Bound states of a network with three attractive vertices and two leads

The wires are AC, CD, CF, IJ, KL of length 1; EF, EG of length 2; AB, BE, DJ, EH, GI, JK of length 3. Half-infinite leads start at E and F. A continuous ψ has the energy ∫ψ′² + Σαψ(vertex)², with α = −1 at B and J; α = −1/2 at D; α = 0 at C, E, F, H and L; α = 1 at G and I; α = 2 at A; α = 3 at K. Count the levels λ = −κ² below the continuum, and bound them.

Bounds on λ and κ are rounded outwards (lower ones down, upper ones up), and for the supersolution κ coth κℓ is rounded down and κ/sinh κℓ up. Percentages and factors come from the printed bounds, and are rounded up.

For given vertex values, named after the vertices, the least energy is approached with ψ linear on the wires and nearly constant on the leads:

10A²/3 − B²/3 + 3C² + 5D²/6 + 5E²/3 + 3F²/2 + 11G²/6 + H²/3 + 7I²/3 + 2J²/3 + 13K²/3 + L² − 2AB/3 − 2AC − 2BE/3 − 2CD − 2CF − 2DJ/3 − EF − EG − 2EH/3 − 2GI/3 − 2IJ − 2JK/3 − 2KL
= (1/3)(H − E)² + (L − K)² + (10/3)(K − J/10)² + (10/3)(A − B/10 − 3C/10)² − (11/30)(B + 3C/11 + 10E/11)² + (5/6)(D − 6C/5 − 2J/5)² + (3/2)(F − 2C/3 − E/3)² + (142/165)(C − 20E/71 − 33J/71)² + (199/142)(E − 71G/199 − 16J/199)² + (988/597)(G − 199I/988 − 6J/247)² + (2239/988)(I − 996J/2239)² − (3233/22390)J².

With two negative squares, there are exactly two negative levels.

Cutting every wire at its midpoint lowers all levels, and forcing ψ = 0 at a vertex's neighbours raises the lowest. Either way, each attractive vertex is left at the centre of a star, whose κ solves one equation.

vertex | cut star | pinned star
B | κ[2 tanh(3κ/2)] = 1, κ ≤ 0.661 | κ[2 coth(3κ)] = 1, κ ≥ 0.429
D | κ[tanh(κ/2) + tanh(3κ/2)] = 1/2, κ ≤ 0.538 | unbound: Σ1/ℓ = 4/3 ≥ 1/2
J | κ[tanh(κ/2) + 2 tanh(3κ/2)] = 1, κ ≤ 0.589 | unbound: Σ1/ℓ = 5/3 ≥ 1

So −0.437 ≤ λ₁ ≤ −0.184.

For given vertex values, the least energy plus κ²∫ψ² is a quadratic form. Its matrix Q has the diagonal α + κ×(leads) + Σκ coth κℓ and the off-diagonals −κ/sinh κℓ. At κ = 0.47, (κ coth κℓ, κ/sinh κℓ) is (1.072, 0.965) for ℓ = 1; (0.639, 0.434) for ℓ = 2; (0.529, 0.245) for ℓ = 3. Rounded down and applied to (5, 50, 4, 4, 6, 3, 2, 3, 1, 2, 1, 1), Q gives

A: 3.601×5 − 0.245×50 − 0.965×4 = 1.895
B: 0.058×50 − 0.245×(5 + 6) = 0.205
C: 3.216×4 − 0.965×(5 + 4 + 3) = 1.284
D: 1.101×4 − 0.965×4 − 0.245×2 = 0.054
E: 2.806×6 − 0.245×(50 + 3) − 0.434×(3 + 2) = 1.681
F: 2.181×3 − 0.965×4 − 0.434×6 = 0.079
G: 2.168×2 − 0.434×6 − 0.245×1 = 1.487
H: 0.529×3 − 0.245×6 = 0.117
I: 2.601×1 − 0.245×2 − 0.965×2 = 0.181
J: 1.130×2 − 0.245×(4 + 1) − 0.965×1 = 0.07
K: 4.601×1 − 0.245×2 − 0.965×1 = 3.146
L: 1.072×1 − 0.965×1 = 0.107

Such a positive vector with no negative row (a supersolution) makes Q positive semidefinite, so λ₁ ≥ −0.2209. In general Q has one negative pivot for each level below −κ². Take the pivots from A to L.

At κ = 0.462 they are 3.59, 0.030, 2.81, 0.762, 0.631, 0.912, 1.60, 0.283, 2.55, 0.556, 4.48, 0.862, and at 0.461 the negative one is H's −0.054, so −0.21345 ≤ λ₁ ≤ −0.21252.
At κ = 0.155 they are 3.37, −0.317, 2.76, 0.505, 2.22, 0.979, 1.75, 0.303, 2.31, 0.031, 1.07, 0.085, and at 0.154 the negative ones are B's −0.32 and L's −0.092, so −0.02403 ≤ λ₂ ≤ −0.02371.

Against those upper bounds, κ² of the deepest cut stars overstates the binding energies by at most a factor of 2.1 and a factor of 15, and the supersolution, with κ set just above the numerical ground state's, overstates the first by at most 4.0%.